Pairing of 40 active spin-½ fermions in an evenly spaced ladder of 10-fold levels: quasi-spin bounds

The model keeps seven levels at ε = 0, 1, 2, 3, 4, 5, 6 (in model units), with room for Ω = 5, 5, 5, 5, 5, 5, 5 time-reversed pairs. All 40 spin-½ fermions are paired (seniority 0). With p_j pairs in level j, and S₊ = Σ S_j₊ creating a pair in any state,
H = 2 p₂ + 4 p₃ + 6 p₄ + 8 p₅ + 10 p₆ + 12 p₇ − G S₊S₋, G = 0.4.
Bound the lowest energy E in this sector.

Bounds are rounded outwards (lower ones down, upper ones up), and the terms that go into them to the safe side. Gaps come from the printed numbers, unless stated otherwise.

The levels are quasi-spins 5/2, 5/2, 5/2, 5/2, 5/2, 5/2, 5/2, with S_j₊S_j₋ = p_j(Ω_j − p_j + 1). The Fermi sea p = (5, 5, 5, 5, 0, 0, 0) gives E ≤ 60 − 0.4·(5·1 + 5·1 + 5·1 + 5·1) = 52. The total quasi-spin is ≤ 35/2, so its Casimir gives S₊S₋ ≤ 20·16 = 320 and E ≥ 60 − 0.4·320 = −68. The state φ that attains 320 fills each level to 4/7, and has energy (4/7)·210 − 128 ≤ −8.0.

Schur complement. The state φ draws 20 of 35 places without replacement, so its energy variance is (20·15/34)·[1820/35 − (210/35)²] ≤ 141.18. Orthogonal to φ the quasi-spin is ≤ 33/2, so S₊S₋ ≤ 19·15 and H ≥ 60 − 0.4·285 = −54. The lower root of (−8 − E)(−54 − E) = 141.18 gives E ≥ −56.9.

Cauchy–Schwarz. Here the hole ordering S₊S₋ = S₋S₊ + 5 does better. With weights w = 0.11, 0.14, 0.15, 0.15, 0.15, 0.15, 0.15 of sum 1, S₋S₊ ≤ Σ S_j₋S_j₊/w_j, so H ≥ Σ f_j(p_j) − 2 with convex f_j:
f₁ = −(0.4/0.11)(p + 1)(5 − p), increments −10.9, −3.6, 3.6, 10.9, 18.2
f₂ = 2 p − (0.4/0.14)(p + 1)(5 − p), increments −6.6, −0.9, 4.9, 10.6, 16.3
f₃ = 4 p − (0.4/0.15)(p + 1)(5 − p), increments −4.0, 1.3, 6.7, 12.0, 17.3
f₄ = 6 p − (0.4/0.15)(p + 1)(5 − p), increments −2.0, 3.3, 8.7, 14.0, 19.3
f₅ = 8 p − (0.4/0.15)(p + 1)(5 − p), increments 0, 5.3, 10.7, 16.0, 21.3
f₆ = 10 p − (0.4/0.15)(p + 1)(5 − p), increments 2.0, 7.3, 12.7, 18.0, 23.3
f₇ = 12 p − (0.4/0.15)(p + 1)(5 − p), increments 4.0, 9.3, 14.7, 20.0, 25.3
The 20 smallest increments end at 10.7 (next: 10.9) and give p = (3, 4, 3, 3, 3, 2, 2), so E ≥ −29.1 − 6.29 − 9.34 − 3.34 + 2.66 − 4 + 0 − 2 ≥ −51.5.

Two-level pieces. Write H as a sum of six pieces, each with one step of the spectrum and a share of G, so that E is at least the sum of their minima. With q pairs above level k, a piece is tridiagonal in q, for two quasi-spins that Perron–Frobenius makes maximal.
k | piece | quasi-spins | q | lowest ≥
1 | 2 q − 0.036 S₊S₋ | 5/2, 15 | 15 to 20 | 20.42
2 | 2 q − 0.068 S₊S₋ | 5, 25/2 | 10 to 20 | 4.06
3 | 2 q − 0.08 S₊S₋ | 15/2, 10 | 5 to 20 | −5.76
4 | 2 q − 0.088 S₊S₋ | 10, 15/2 | 0 to 15 | −13.86
5 | 2 q − 0.076 S₊S₋ | 25/2, 5 | 0 to 10 | −15.66
6 | 2 q − 0.052 S₊S₋ | 15, 5/2 | 0 to 5 | −13.19
Piece 1 has diagonal (21.18, 23.072, 25.108, 27.288, 29.612, 32.08) and off-diagonal −0.036·(√1200, √1904, √2106, √1824, √1100). Shifted by −20.42, its pivots are 0.760, 0.606, 0.614, 2.42, 8.22, 11 > 0.
Piece 6 has diagonal (−11.44, −10.116, −8.584, −6.844, −4.896, −2.74) and off-diagonal −0.052·(√1100, √1824, √2106, √1904, √1200). Shifted by 13.19, its pivots are 1.75, 1.37, 1.02, 0.748, 1.41, 8.2 > 0.
Summing all six, E ≥ −24.0.

Barta. No off-diagonal element of H is positive, so E is at least the least local energy Hψ/ψ of any ψ > 0. With the amplitude Π x_j^p_j on each placement of the 20 pairs, Hψ/ψ = Σ 2ε_j p_j − G[20 + (Σ p_j/x_j)(Σ (Ω_j − p_j) x_j)]. For x = 1, 0.896, 0.802, 0.717, 0.601, 0.509, 0.457, the five lowest of the 20,993 fillings p and the highest are
(0, 5, 0, 0, 5, 5, 5): 160 − 0.4·(20 + 34.664·12.595) ≥ −22.64
(5, 0, 0, 0, 5, 5, 5): 150 − 0.4·(20 + 34.084·12.075) ≥ −22.63
(1, 4, 0, 0, 5, 5, 5): 158 − 0.4·(20 + 34.548·12.491) ≥ −22.62
(4, 1, 0, 0, 5, 5, 5): 152 − 0.4·(20 + 34.2·12.179) ≥ −22.61
(0, 4, 1, 0, 5, 5, 5): 162 − 0.4·(20 + 34.795·12.689) ≥ −22.61
(0, 2, 5, 5, 5, 0, 3): 130 − 0.4·(20 + 30.3241·11.147) ≥ −13.21
So E ≥ −22.64.

The projected BCS state (S₁₊ + 0.88 S₂₊ + 0.76 S₃₊ + 0.66 S₄₊ + 0.57 S₅₊ + 0.49 S₆₊ + 0.42 S₇₊)²⁰|0⟩/20! has a squared norm of about 623, the t²⁰ coefficient of (1 + t)⁵ (1 + 0.7744 t)⁵ (1 + 0.5776 t)⁵ (1 + 0.4356 t)⁵ (1 + 0.3249 t)⁵ (1 + 0.2401 t)⁵ (1 + 0.1764 t)⁵. It has ⟨p⟩ ≈ 3.83, 3.58, 3.25, 2.91, 2.53, 2.14, 1.77 and, from unrounded values, Σ 2ε_j⟨p_j⟩ ≤ 100.4728 and ⟨S₊S₋⟩ ≥ 295.9642, so E ≤ 100.4728 − 0.4·295.9642 ≤ −17.912. Barta's least and greatest local energies Hψ/ψ for a converged ψ > 0 (20,993 components, 1 s) give −17.920 ≤ E ≤ −17.919, with ⟨p⟩ ≈ 3.83, 3.57, 3.26, 2.91, 2.52, 2.14, 1.78. That upper bound is a gain of 69.919 on the sea, of which this projected state misses 0.010%.

The column G = 0.4 gives the gap from each lower bound above to −17.919, as a share of that gain. The other two use their own gains, and retuned, unrounded bounds.
method | G = 0.1 | G = 0.4 | G = 1.6 | time
Casimir | 1162% | 72% | 14% | <1 ms
Schur | 1115% | 56% | 2.7% | <1 ms
Cauchy–Schwarz | 296% | 48% | 33% | 0.1 s
two-level pieces | 241% | 8.7% | 0.40% | 0.2 s
Barta | 199% | 6.8% | 0.32% | 0.2 s